Quantum Max Cut on a 3×4 grid

On 12 qubits, hᵢⱼ = (1 − SWAPᵢⱼ)/2 projects on a singlet. Bound the top eigenvalue λ of Σ hᵢⱼ over the 17 edges 1–2, 1–5, 2–3, 2–6, 3–4, 3–7, 4–8, 5–6, 5–9, 6–7, 6–10, 7–8, 7–11, 8–12, 9–10, 10–11, 11–12.

Bounds are rounded outwards (lower ones down, upper ones up). Percentages come from the printed bounds, and the share of λ that the matching achieves is rounded down.

Any state's score bounds λ from below. A maximum cut, {1,3,6,8,9,11} | {2,4,5,7,10,12}, takes every edge, and scores 17/2 as a product state. Singlets on the matching 1–2, 3–4, 5–9, 6–10, 7–11, 8–12 leave 1/4 on the other edges, and score 6 + 11/4 = 8.75.

From above, a star of d edges has Σh ≤ (d+1)/2, so the positive parts of 2⟨h⟩ − 1 form a fractional matching. Its dual, yᵢ + yⱼ ≥ 1 with y = 1 on {1,3,6,8,9,11} (0 elsewhere), gives λ ≤ (17 + 6)/2 = 11.5.

Squares of Hermitian operators are nonnegative, and expand by h² = h and {hᵢⱼ, hᵢₖ} = (hᵢⱼ + hᵢₖ − hⱼₖ)/2. Images are under the 4 symmetries generated by (1 4)(2 3)(5 8)(6 7)(9 12)(10 11) and (1 9)(2 10)(3 11)(4 12).
  (3 − 2(h₁,₂ + h₁,₅))² = 9 − 6(h₁,₂ + h₁,₅) − 2h₂,₅, weight 43, 4 images
  (7 − 4h₁,₂ − 3(h₂,₃ + h₂,₆))² = 49 − 28h₁,₂ − 22.5(h₂,₃ + h₂,₆) − 6(h₁,₃ + h₁,₆) − 4.5h₃,₆, weight 15, 4 images
  (7 − 4(h₁,₅ + h₅,₉) − 3h₅,₆)² = 49 − 26(h₁,₅ + h₅,₉) − 21h₅,₆ − 6(h₁,₆ + h₆,₉) − 8h₁,₉, weight 16, 2 images
  (5 − 2(h₂,₆ + h₅,₆ + h₆,₇ + h₆,₁₀))² = 25 − 10(h₂,₆ + h₅,₆ + h₆,₇ + h₆,₁₀) − 2(h₂,₅ + h₂,₇ + h₂,₁₀ + h₅,₇ + h₅,₁₀ + h₇,₁₀), weight 34, 2 images
The weighted sum is ≥ 0, with constant 4×43×9 + 4×15×49 + 2×16×49 + 2×34×25 = 7756. Dropping non-edges, each coefficient of −h should reach 678:
  1–2, 3–4, 9–10, 11–12: 43×6 + 15×28 = 678
  1–5, 4–8, 5–9, 8–12: 43×6 + 16×26 = 674, short by 4 each
  2–3, 10–11: 2×15×22.5 = 675, short by 3 each
  2–6, 3–7, 6–10, 7–11: 15×22.5 + 34×10 = 677.5, short by 0.5 each
  5–6, 7–8: 16×21 + 34×10 = 676, short by 2 each
  6–7: 2×34×10 = 680
Since h ≤ 1, λ ≤ (7756 + 28)/678 < 11.4809.

Diagonalization certifies 10.94168 ≤ λ ≤ 10.94169. Measured from the lower end, the stars are 5.1% off and these squares 4.9%. At level k of a hierarchy, a semidefinite program finds the best sum of squares of degree-k polynomials in Paulis or swaps:
  Pauli level 1 (22 moments): λ ≤ 17.0001, 55% off
  swap level 1 (427 moments, 0.2 s): λ ≤ 11.0588, 1.1% off
  Pauli level 2 (427 moments, 0.4 s): λ ≤ 10.9809, 0.36% off
  swap level 1 plus products of two edges (1544 moments, 3 s): λ ≤ 10.94177, <0.001% off

Uncertified ⟨h⟩ at swap level 1 (in brackets, the top eigenstate), for one edge of each symmetry class: 0.74 (0.74) on 1–2, 0.67 (0.67) on 1–5, 0.58 (0.55) on 2–3, 0.61 (0.61) on 2–6, 0.61 (0.61) on 5–6, 0.58 (0.55) on 6–7.

Total spin 6 scores 0. For each lower total spin S, the top eigenvalue, and its bound from swap level 1 with ⟨hS²⟩ = S(S+1)⟨h⟩ imposed:
  S = 5, irrep [11,1], dimension 12 − 1 = 11: x/2 ≈ 3.207, where x² − 10x + 23 = 0; bound 3.208
  S = 4, irrep [10,2], dimension 66 − 12 = 54: 5.728; bound 5.926
  S = 3, irrep [9,3], dimension 220 − 66 = 154: 7.758; bound 8.114
  S = 2, irrep [8,4], dimension 495 − 220 = 275: 9.368; bound 9.679
  S = 1, irrep [7,5], dimension 792 − 495 = 297: 10.420; bound 10.661
  S = 0, irrep [6,6], dimension 924 − 792 = 132: 10.942; bound 11.056
Only S = 0 has a bound reaching λ.

By the printed squares alone, the matching achieves 8.75/11.4809 ≥ 76.2% of λ.